Beyond T2 with three-electron density matrices: chlorine nitrate (NClO₃), (8e, 7o)

The model geometry is planar Cs, with these bond lengths in Å: Cl–O1 1.69; N–O1 1.44; N–O2 1.17; N–O3 1.17. Angles: O2–N–O1 110°, O3–N–O1 116°, Cl–O1–N 116°. Dihedral: O2–N–O1–Cl 180°. H is the Coulomb Hamiltonian of 8 electrons in the 7 natural orbitals of a ¹A′ CASSCF/cc-pVDZ solution, with 20 inner orbitals (17 a′, 3 a″) kept full. This finite model is defined by its integrals in double precision, and its lower bounds say nothing about the continuum.

Orbitals (Cs labels; main atomic weights):
1 (a″): π(N–O2, N–O3); N 2p 51%, O3 2p 38%
2 (a′): σ(N–O2); O2 2p 54%, N 2p 23%
3 (a′): σ(N–O1); O1 2p 55%, N 2p 32%
4 (a″): mixed π; O2 2p 62%, O3 2p 33%
5 (a″): π*(N–O2, N–O3); N 2p 44%, O2 2p 28%
6 (a′): σ*(N–O1); O1 2p 33%, N 2p 25%, N 2s 21%
7 (a′): σ*(N–O2); N 2p 34%, O2 2p 32%

The determinant Φ with occupations |2222000⟩ lies at −738.2981 hartree. E is H's lowest singlet eigenvalue, in millihartree (mEh) from there, and −E will be called the correlation energy. How much of the gap that the two-electron conditions leave do the four three-electron conditions close, and which of them matter?

Energy bounds are rounded outwards (lower ones down, upper ones up). The gaps and percentages that follow come from the printed numbers, except the last sentence's shares, which are rounded to add up to 100%.

⟨H⟩ is linear in the one- and two-electron density matrices (the moments), so its minimum under conditions that every state obeys is a lower bound, here certified in interval arithmetic. The minimizing moments are called the optimum. With annihilators a, occupations n = a†a and their total N, ⟨B†B⟩ ≥ 0 for any linear combination B of monomials aa (D), a†a† (Q) or a†a (G). For aaa (T1) or a†aa (T2), the three-electron terms cancel in ⟨B†B + BB†⟩ ≥ 0. The moments are spin-invariant, and obey the sum rules ⟨X(N − 8)⟩ = ⟨XS_z⟩ = 0 for X = 1 or a†a.

Full CI (254 ¹A′ functions) gives a state Ψ with the leading weights |2222000⟩ 0.927, |2220200⟩ 0.028, |2202020⟩ 0.015, |0222200⟩ 0.0056, |2121101⟩ 0.0053, |2022002⟩ 0.0028. Ψ proves E ≤ −123.5668 and is numerically exact, so a lower bound's gap to that is its own slack. With two-electron moments alone:
conditions | E ≥ | gap | gap over −E | seconds
DQG | −131.71 | 8.1432 | 6.6% | 0.1
DQG+T1 | −126.52 | 2.9532 | 2.4% | 0.3
DQG+T1+T2 | −123.950 | 0.3832 | 0.31% | 1.8

T1 and T2 each ask only that a sum of two squares be positive. With three-electron moments as further unknowns, each square can be held positive alone: ⟨B†B⟩ ≥ 0 for B of type aaa (D3) and a†a†a† (Q3), which add up to T1, and a†aa (E3) and a†a†a (F3), which add up to T2. The sum rules, now also with X = a†a†aa, tie the 56 electron triples to the 28 pairs. The unknowns grow from 353 to 3,871, and the new conditions are matrices of these sizes, by spatial symmetry.
operators | a′ | a″
D3, Q3, spin 1/2 | 56 | 56
D3, Q3, spin 3/2 | 16 | 19
E3, F3, spin 1/2 | 172 | 171
E3, F3, spin 3/2 | 72 | 75

Each line below adds some of them to DQG+T1+T2. An eigenvalue is the least value of a condition's mean square over B with coefficients of norm 1, and the last column has those below −10⁻⁵ of the conditions left out, at the optimum found. That optimum is uncertified. Its three-electron moments do not enter ⟨H⟩ and need not be unique, so one violated inequality can sometimes be mended at no cost, even where the whole condition cannot.
added | E ≥ | gap over −E | share of the DQG+T1+T2 gap closed | seconds | eigenvalues
D3 and Q3 | −123.948 | 0.31% | 0.5% | 37 | E3 −0.0017, F3 −0.0018
E3 | −123.6961 | 0.10% | 66% | 41 | Q3 −0.00065, F3 −0.0010
F3 | −123.6098 | 0.035% | 89% | 41 | D3 −0.00019, Q3 −0.00001, E3 −0.00031
E3 and F3 | −123.5783 | 0.0093% | 97% | 48 | Q3 −0.00001
all four | −123.5770 | 0.0083% | 97% | 50 | –

With D3 and Q3, the optimum violates F3, for example on orbitals 2 [σ(N–O2)], 3 [σ(N–O1)] and 4 [mixed π]. Take B₁ = a†₂↑a†₄↑a₄↓ and B₂ = a†₃↑a†₄↑a₄↓.
rounded mean of | Ψ | optimum
B₁†B₁ = (1−n₂↑)(1−n₄↑)n₄↓ = n₄↓ − n₂↑n₄↓ − n₄↑n₄↓ + n₂↑n₄↑n₄↓ | 0.00116 | 0.00130
B₂†B₂ = (1−n₃↑)(1−n₄↑)n₄↓ | 0.00036 | 0.00015
B₁†B₂ = −(1−n₄↑)n₄↓a†₃↑a₂↑ | −0.00054 | −0.00057
In the last column the cross term's size exceeds the Cauchy–Schwarz limit √(0.00130×0.00015) = 0.00044. For B = B₁ + 2B₂, ⟨B†B⟩ = 0.00130 + 4×0.00015 − 4×0.00057 = −0.00038, against 0.00044 in Ψ. T2 lets this pass, because the optimum's ⟨BB†⟩ is about 0.022, which makes up for it. Imposing this 2×2 block alone gains next to nothing.

With E3, the optimum violates F3, for example on orbitals 1 [π(N–O2, N–O3)] and 4 [mixed π]. For B = a†₁↑a†₄↑a₄↓, B†B = (1−n₁↑)(1−n₄↑)n₄↓ = n₄↓ − n₁↑n₄↓ − n₄↑n₄↓ + n₁↑n₄↑n₄↓ has the rounded mean 0.00000 in Ψ, but −0.00004 in that optimum. T2 lets this pass, because the optimum's ⟨BB†⟩ is about 0.0041, which makes up for it. Imposing this inequality alone gives E ≥ −123.6958, closing 0.2% of the gap of that rung.

The optima can be compared with Ψ. In this selection, n with no arrow counts both spins, and S is an orbital's spin.
rounded mean of | Ψ | all four | DQG+T1+T2 | DQG
n₁ | 1.981 | 1.981 | 1.981 | 1.976
n₂ | 1.978 | 1.978 | 1.977 | 1.975
n₃ | 1.960 | 1.960 | 1.960 | 1.958
n₄ | 1.932 | 1.932 | 1.932 | 1.927
n₅ | 0.086 | 0.086 | 0.087 | 0.093
n₆ | 0.041 | 0.041 | 0.041 | 0.046
n₇ | 0.022 | 0.022 | 0.023 | 0.025
a†₅↑a†₅↓a₄↓a₄↑ | −0.166 | −0.166 | −0.166 | −0.170
a†₆↑a†₆↓a₃↓a₃↑ | −0.123 | −0.123 | −0.123 | −0.128
a†₅↑a†₅↓a₁↓a₁↑ | −0.074 | −0.074 | −0.074 | −0.085
S₂·S₇ | −0.006 | −0.006 | −0.006 | −0.005
S₄·S₅ | −0.005 | −0.005 | −0.005 | −0.005

So −123.5770 ≤ E ≤ −123.5668. The three-electron conditions divide the gap by about 0.3832/0.0102 = 38, for 28 times the run time. What is left is the sum of the certificate's squares in Ψ. In the one found, before rounding, F3 holds 61%, E3 holds 33% and Q3 holds 6%.